Borromean windows of AAAAB and its parts, in Morse wells

Particles move in the three-dimensional continuum at zero total momentum, with H = Σkᵢpᵢ² + gΣxᵢⱼ v(rᵢⱼ), p = −i∇ and v(r) = 3 exp(−2r) − exp(−r). Here k = ħ²/2m is 1/4 for A and 1 for B, and x is 0.4 for AA and 1 for AB. Like particles are bosons. For AAA, AAB, AAAA, AAAB and AAAAB, numbered as written, bound the critical g above which H has negative spectrum. Which can be bound while none of their parts is?

Bounds are rounded outwards (lower ones down, upper ones up), which can only narrow a proved window. The table's ratios come from the printed bounds, and are also rounded outwards.

Counting nodes at zero energy shows that p² + gv first binds at g₀ ∈ [3.1332, 3.1333]. So a pair binds at g₀(kᵢ + kⱼ)/x, which is in [3.916, 3.917] for AA and [3.916, 3.917] for AB.
If the kinetic energy T is at least Σaᵢⱼpᵢⱼ², with each pᵢⱼ conjugate to rᵢⱼ, then H ≥ 0 for g ≤ g₀ min(a/x). The naive shares (kᵢ + kⱼ)/(number of bodies − 1) drop each pair's overall motion, and Hall and Post's (kᵢ + kⱼ)(mᵢ + mⱼ)/Σm do not. Better still, take a simplex with squared edges Dᵢⱼ, put (Dⱼₗ − Dᵢₗ)/2Dᵢⱼ of each spectator's pₗ into pᵢⱼ, match T whenever pᵢ = −pⱼ and the rest vanish, and tune D until a is nearly proportional to x. Shares and their equations are exact rationals, used unrounded, and decimals of a/x are rounded down. In the other direction, a trial state has negative energy above g = ⟨T⟩/⟨−Σxv⟩.

AAA. For AA, the naive a/x = 5/8 gives 1.958, and Hall and Post's 5/6 gives 2.611.

AAB. For AA and AB, the naive a/x = (5/8, 5/8) gives 1.958, and Hall and Post's (10/9, 25/36) gives 2.175. Edges D₁₂ = 25 and D₁₃ = 38 give p₁₂ = (p₁ − p₂)/2 and p₁₃ = (p₁ − p₃)/2 + (13/76)p₂. Matching needs
a₁₂ + 0.2164 a₁₃ ≈ 0.5
(1/4) a₁₂ + 1.4503 a₁₃ ≈ 1.25
so T ≈ 0.3256 p₁₂² + 0.8058 (p₁₃² + p₂₃²). Now a/x ≥ (0.8140, 0.8057), and nothing binds up to 2.524.

AAAA. For AA, the naive a/x = 5/12 gives 1.305, and Hall and Post's 5/8 gives 1.958.

AAAB. For AA and AB, the naive a/x = (5/12, 5/12) gives 1.305, and Hall and Post's (10/13, 0.4807) gives 1.506. Edges D₁₂ = 19 and D₁₄ = 28 give p₁₂ = (p₁ − p₂)/2 and p₁₄ = (p₁ − p₄)/2 + (9/56)(p₂ + p₃). Matching needs
(3/2) a₁₂ + (361/1568) a₁₄ = 1/2
(1/2) a₁₂ + (2937/1568) a₁₄ = 5/4
so T = (313/1300) (p₁₂² + p₁₃² + p₂₃²) + (196/325) (p₁₄² + p₂₄² + p₃₄²). Now a/x ≥ (0.6019, 0.6030), and nothing binds up to 1.885.

AAAAB. For AA and AB, the naive a/x = (5/16, 5/16) gives 0.979, and Hall and Post's (10/17, 0.3676) gives 1.151. Edges D₁₂ = 11 and D₁₅ = 16 give p₁₂ = (p₁ − p₂)/2 and p₁₅ = (p₁ − p₅)/2 + (5/32)(p₂ + p₃ + p₄). Matching needs
2 a₁₂ + 0.2363 a₁₅ ≈ 0.5
(3/4) a₁₂ + 2.2920 a₁₅ ≈ 1.25
so T ≈ 0.1930 (p₁₂² + p₁₃² + p₁₄² + p₂₃² + p₂₄² + p₃₄²) + 0.4822 (p₁₅² + p₂₅² + p₃₅² + p₄₅²). Now a/x ≥ (0.4825, 0.4822), and nothing binds up to 1.510.

Sums of correlated Gaussians (their number and time in brackets) give upper bounds. The last column is the critical g relative to the g at which one of the cluster's pairs first binds, so it is at most 1.
cluster | critical g ≥ | ≤, small basis | ≤, large basis | ratio
AAA | 2.611 | 3.135 (8, 0.3 s) | 3.127 (32, 6.1 s) | [0.666, 0.799]
AAB | 2.524 | 3.075 (8, 0.2 s) | 3.039 (32, 2.7 s) | [0.644, 0.777]
AAAA | 1.958 | 2.511 (6, 2.0 s) | 2.496 (28, 40 s) | [0.499, 0.638]
AAAB | 1.885 | 2.453 (6, 0.6 s) | 2.412 (28, 12 s) | [0.481, 0.616]
AAAAB | 1.510 | 2.025 (6, 2.9 s) | 1.991 (28, 72 s) | [0.385, 0.509]
AAA is bound with no bound part for 3.127 < g ≤ 3.916. AAB is bound with no bound part for 3.039 < g ≤ 3.916. AAAA is bound with no bound part for 2.496 < g ≤ 2.611. AAAB is bound with no bound part for 2.412 < g ≤ 2.524. AAAAB has negative spectrum before any pair does, but AAAB is only excluded up to 1.885, so which of them binds first is undecided.